Extinction rate of a population with splitting, hopping and pair annihilation

Each site of an infinite chain is empty (0) or holds a particle (1). Strings of adjacent sites change as follows:
1 → 0 at rate 1
010 → 101 at rate 0.75
10 → 01 and 01 → 10 at rate 0.5 each
11 → 00 at rate 0.5
Bound the gap α above the empty state: the supremum of the rates at which the mean particle number decays exponentially from every finite start.

Bounds are rounded outwards (lower ones down, upper ones up). Percentages come from the printed bounds.

Let [w] count the occurrences of a pattern w, with * for any site, and let a prime denote the expected rate of change. Empty sites can be eliminated, as in [10] = [1] − [11]. Then
[1]′ = −0.25[1] − 2.5[11] + 0.75[111]
[11]′ = −3.5[11] + 2.5[1*1] − 2.5[111] − 0.75[1*11] − 0.75[11*1] + 1.5[1111]
[1*1]′ = 0.75[1] − 0.5[11] − 5.5[1*1] + 1.25[111] + 2.5[1**1] − 0.5[1*11] − 0.5[11*1] − 1.5[1111] − 0.75[1**11] + 0.75[1*111] − 0.75[11**1] + 0.75[111*1]
[111]′ = −5[111] + 1.25[1*11] + 1.25[11*1] − 2.5[1111] − 1.5[11*11] + 1.5[11111]

Lower bounds. These equations need not close. It is enough to find a combination F, at least a multiple of the particle number, with F′ ≤ −γF in every finite configuration; then α ≥ γ.
- F = [1] has F′ = −0.25[1] − 2.5[11] + 0.75[111]. On the configurations 1, 11, 101, 111, 1001, 1011, 1101, 1111, −F′/F is 0.25, 1.50, 0.25, 1.67, 0.25, 1.08, 1.08, 1.75. In general −F′ − 0.25F = 1.75[11] + 0.75[011] ≥ 0, so α ≥ 0.25.
- F = 50[1] − 31[11] − 15[1*1] + 16[111] = 20[1] + 14[01] + 15[001] + [010] has F′ = −23.75[1] − 9[11] + 5[1*1] + 16.25[111] − 37.5[1**1] + 50.75[1*11] + 50.75[11*1] − 64[1111] + 11.25[1**11] − 11.25[1*111] + 11.25[11**1] − 24[11*11] − 11.25[111*1] + 24[11111]. On the configurations 1, 11, 101, 111, 1001, 1011, 1101, 1111, −F′/F is 0.48, 0.82, 0.50, 0.76, 0.85, 0.60, 0.60, 0.73. In general −F′ − 0.47F = 0.25[1] + 0.62[11] + 1.23[111] + 0.5[0011] + 0.55[0101] + 26.25[1001] + 11.2[1100] + 11.25[00011] + 11.25[01001] + 1.5[01010] ≥ 0, so α ≥ 0.47.

Upper bounds. Ending the process once its particles span more than 3 sites only speeds the decay. The shapes 1, 11, 101, 111 then have the generator G = [[−1.75,0,0.75,0], [2,−3.5,1,0], [2,1,−5.5,0], [1,2,1,−5]]. The vector f = (7, 8, 5, 7) has −Gf = (8.5, 9, 5.5, 7) ≤ 1.22f, so α ≤ 1.22. Widths 2, 4, 6, 9, 12 with f optimized give 1.75, 0.906, 0.690, 0.604, 0.5833 (the last in 4 s).

An F with F′ ≥ −γF likewise gives α ≤ γ. Linear programs over the patterns up to each length, verified in integers, give:
length | α ≥ | α ≤ | seconds
1 | 0.250 | 2.00 | 0.2
2 | 0.250 | 1.25 | 0.2
3 | 0.480 | 0.944 | 0.2
4 | 0.532 | 0.767 | 0.2
5 | 0.563 | 0.678 | 0.4
6 | 0.572 | 0.633 | 0.7
8 | 0.5759 | 0.597 | 15

So 0.5759 ≤ α ≤ 0.5833, a width of 1.3% of the upper bound. Counts of single sites reach 43% of the upper bound.